Bounds on ground-state correlations in the Hubbard model on the chain of linked squares at n = 1

Spin-½ electrons move on an infinite one-dimensional lattice with sites A, B, C and D in each cell. Each cell's bonds, with the far end's cell offset in brackets, are of two types:
  α (in squares): A–B, A–C, B–D, C–D, with t = 1
  β (links): D–A(1), with t = 1.5
Coordination numbers are 3 for A and D, and 2 for B and C.

  H = −Σ_bonds t T_ij + Σ_sites (U/2) q_i²,

with T_ij = Σ_σ (c†_iσ c_jσ + h.c.) and q_i = n_i − 1. Here U = 12. There is n = 1 electron per site, and e is the ground-state energy per site. What can be proved about ⟨q(B0)²⟩ and ⟨T(A0,B0)⟩ and about other local means, in any ground state averaged over the translations and point symmetries of H? Sites are named by position, so B1 is site B of cell 1.

Bounds and proved ranges are rounded outwards (lower ends down, upper ends up), and a tiny safety margin can shift even round values. Percentages and ratios come from the printed numbers.

Averaging also over spin rotations and the particle–hole symmetry changes none of the means bounded here. The state's expectation values (moments) have the given density, and obey four more kinds of constraint. Minimizing and maximizing a mean over all symmetric moments that do so is a semidefinite program, whose dual certifies the range.

Positivity: ⟨O†O⟩ ≥ 0 for every O on one bond, and for all linear combinations of the following. Operators are taken from windows: those of radius 0 to 5, counted in bonds, around the site B0 hold 1, 3, 6, 10, 12 and 14 sites. The largest supplies c_i; b_i. That of radius 3 supplies S_i; {n_i, n_i²}; c_i c_i; c†_i c_j; c_i c_j; q_i c_j; S_i c_j; c†_i c_j c_j; S_i S_j. Here a pair i, j is a bond; b_iσ = (2n_i,−σ − 1)c_iσ; S is the spin. Adjoints and all spin components are included. Positivity is also imposed for all O on the sites B0 C0 D0 A1. These involve 741 moments and give e ≥ −0.3387.

Energy: a ground state lies below every trial state. Uncorrelated sites, filled at random so as to minimize just the on-site terms, have energy 0. A Hartree–Fock state in a doubled cell (local spins up to 0.49, hardly any net spin) gives e ≤ −0.2555. Matrix-product states of bond dimension 16, 40 and 100 give e ≤ −0.3210, −0.3213 and −0.3214. So the moments' energy is held below −0.3214.

Stationarity: ⟨[H, O]⟩ = 0 for every number-conserving O. A search among O of low degree gave 29 independent equations with no new moments, raising the bound to −0.3375. Examples follow. We write P_ij = c†_i↑ c†_i↓ c_j↓ c_j↑ + h.c., X_ij = Σ_σ (c†_iσ c_jσ + h.c.)(n_i,−σ − ½), Y_ij = Σ_σ (c†_iσ c_jσ + h.c.)(n_i,−σ − n_j,−σ)², S_ij = ½ c†_i σ c_j + h.c. (σ being the Pauli matrices) and R_kij = c†_k↑ c†_k↓ (c_i↓ c_j↑ + c_j↓ c_i↑) + h.c.
O = Σ_σ (n_i,−σ − ½) c†_iσ c_jσ − h.c., with i = B1, j = A1, gives after merging equivalent terms
  −1 + 2⟨q(B1)²⟩ − ⟨q(A1) q(B1)⟩ + 4⟨S(A1)·S(B1)⟩ + 2⟨P(A1,B1)⟩ + 6⟨Y(A1,B1)⟩ + ⟨X(B1,C1)⟩ + 1.5⟨X(B1,D0)⟩ − 0.5⟨q(B1) T(A1,D1)⟩ + 2⟨S(B1)·S(A1,D1)⟩ + ⟨R(B1,A1,D1)⟩ = 0.
From the best trial state's unrounded means these terms are about −1.000, 0.060, 0.014, −1.331, 0.028, 2.127, 0.030, 0.037, 0.013, −0.005 and 0.027, which cancel to three decimals. Without stationarity, the moments found at the lowest and highest ⟨q(B0)²⟩ make it −0.64 and 0.70.
O = Σ_σ (n_i,−σ − ½) c†_iσ c_jσ − h.c., with i = A1, j = B1, gives after merging equivalent terms
  −1 + 2⟨q(A1)²⟩ − ⟨q(A1) q(B1)⟩ + 4⟨S(A1)·S(B1)⟩ + 2⟨P(A1,B1)⟩ + 6⟨Y(A1,B1)⟩ + ⟨X(A1,D1)⟩ − 0.5⟨q(A1) T(B1,C1)⟩ + 2⟨S(A1)·S(B1,C1)⟩ + ⟨R(A1,B1,C1)⟩ − 0.75⟨q(A1) T(D0,B1)⟩ + 3⟨S(A1)·S(D0,B1)⟩ + 1.5⟨R(A1,D0,B1)⟩ = 0.
From the best trial state's unrounded means these terms are about −1.00, 0.13, 0.01, −1.33, 0.03, 2.13, 0.02, 0.01, −0.002, 0.03, 0.03, −0.13 and 0.07, which cancel to two decimals. Without stationarity, the moments found at the lowest and highest ⟨q(B0)²⟩ make it −0.59 and 0.55.
O = Σ_σ (n_i,−σ − ½) c†_iσ c_jσ − h.c., with i = A1, j = D0, gives after merging equivalent terms
  −1.5 + 3⟨q(D0)²⟩ + 2⟨X(A1,B0)⟩ − 1.5⟨q(D0) q(A1)⟩ + 6⟨S(D0)·S(A1)⟩ + 3⟨P(D0,A1)⟩ + 6⟨Y(D0,A1)⟩ − ⟨q(A1) T(D0,B1)⟩ + 4⟨S(A1)·S(D0,B1)⟩ + 2⟨R(A1,D0,B1)⟩ = 0.
From the best trial state's unrounded means these terms are about −1.500, 0.200, 0.032, 0.055, −2.568, 0.110, 3.716, 0.045, −0.179 and 0.089, which cancel to three decimals. Without stationarity, the moments found at the lowest and highest ⟨q(B0)²⟩ make it −0.06 and −0.04.

Stability: the state is a ground state of H − μN for some chemical potential μ, so ⟨O†[H − μN, O]⟩ ≥ 0. This is imposed for linear combinations of one-site operators from the window of radius 3. Particle–hole symmetry allows μ = 0, so they may add or remove particles. For Hermitian O it is the sum rule ⟨[O, [H, O]]⟩ ≥ 0:
  O = q(B0) gives 2⟨T(A0,B0)⟩ ≥ 0.

The table has the proved ranges as constraints are added, and then as some are weakened again.
constraints | ⟨q(B0)²⟩ | ⟨T(A0,B0)⟩ | seconds
single bonds and energy | 0.0014 to 0.3981 | 0.148 to 1.955 | <0.1
positivity and energy | 0.0165 to 0.0559 | 0.268 to 0.518 | 2
+ stationarity | 0.0251 to 0.0418 | 0.309 to 0.449 | 3
+ stability | 0.0251 to 0.0416 | 0.309 to 0.449 | 3
all four, with the mean-field ceiling −0.2555 | 0.0114 to 0.0591 | 0.146 to 0.496 | 3
no energy ceiling | 0.0000 to 0.0689 | −0.001 to 0.518 | 3
no energy ceiling and no stability | 0.0000 to 1.0000 | −0.880 to 0.879 | 2
For ⟨q(B0)²⟩, stationarity narrows the range by 58%, and stability then narrows it by 1.2%. With no ceiling it is 4.2 times as wide, and there stability cuts 93% of the range. For ⟨T(A0,B0)⟩, stationarity narrows the range by 44%. With no ceiling it is 3.7 times as wide, and there stability cuts 70% of the range.

With all constraints, the proved ranges are these, beside uncertified values.
mean | bonds apart | proved range | best trial state | mean field
⟨q(B0)²⟩ | 0 | 0.0251 to 0.0416 | 0.0302 | 0.0262
⟨q(A0)²⟩ | 0 | 0.060 to 0.084 | 0.067 | 0.056
⟨T(A0,B0)⟩ | 1 | 0.309 to 0.449 | 0.370 | 0.319
⟨T(D0,A1)⟩ | 1 | 0.467 to 0.833 | 0.646 | 0.486
⟨S(A0)·S(B0)⟩ | 1 | −0.435 to −0.188 | −0.333 | −0.239
⟨S(D0)·S(A1)⟩ | 1 | −0.604 to −0.229 | −0.428 | −0.244
⟨S(B0)·S(C0)⟩ | 2 | −0.062 to 0.238 | 0.235 | 0.237
⟨S(B0)·S(A1)⟩ | 2 | 0.053 to 0.231 | 0.178 | 0.229
⟨S(A0)·S(D0)⟩ | 2 | −0.147 to 0.250 | 0.138 | 0.222
⟨q(A0) q(B0)⟩ | 1 | −0.0193 to −0.0106 | −0.0140 | −0.0127
⟨q(D0) q(A1)⟩ | 1 | −0.050 to −0.025 | −0.037 | −0.030
⟨q(B0) q(C0)⟩ | 2 | −0.008 to 0.007 | −0.001 | −0.0004
⟨q(B0) q(A1)⟩ | 2 | −0.009 to 0.007 | −0.001 | −0.0002
⟨q(A0) q(D0)⟩ | 2 | −0.021 to 0.018 | −0.001 | −0.0003
⟨P(A0,B0)⟩ | 1 | 0.0110 to 0.0186 | 0.0140 | 0.0127
⟨P(D0,A1)⟩ | 1 | 0.025 to 0.050 | 0.037 | 0.030

The sign of the spin correlation is antiferromagnetic for ⟨S(A0)·S(B0)⟩ and ⟨S(D0)·S(A1)⟩, and ferromagnetic for ⟨S(B0)·S(A1)⟩, and left open for ⟨S(B0)·S(C0)⟩ and ⟨S(A0)·S(D0)⟩. The ranges prove, for instance, ⟨q(A0)²⟩ > ⟨q(B0)²⟩, ⟨T(D0,A1)⟩ > ⟨T(A0,B0)⟩, ⟨q(A0) q(B0)⟩ > ⟨q(D0) q(A1)⟩ and ⟨P(D0,A1)⟩ > ⟨P(A0,B0)⟩. They exclude the mean-field value of ⟨q(A0)²⟩. The energy itself is known to 5.0% of the 0.3214 gained over the uncorrelated sites: −0.3375 ≤ e ≤ −0.3214.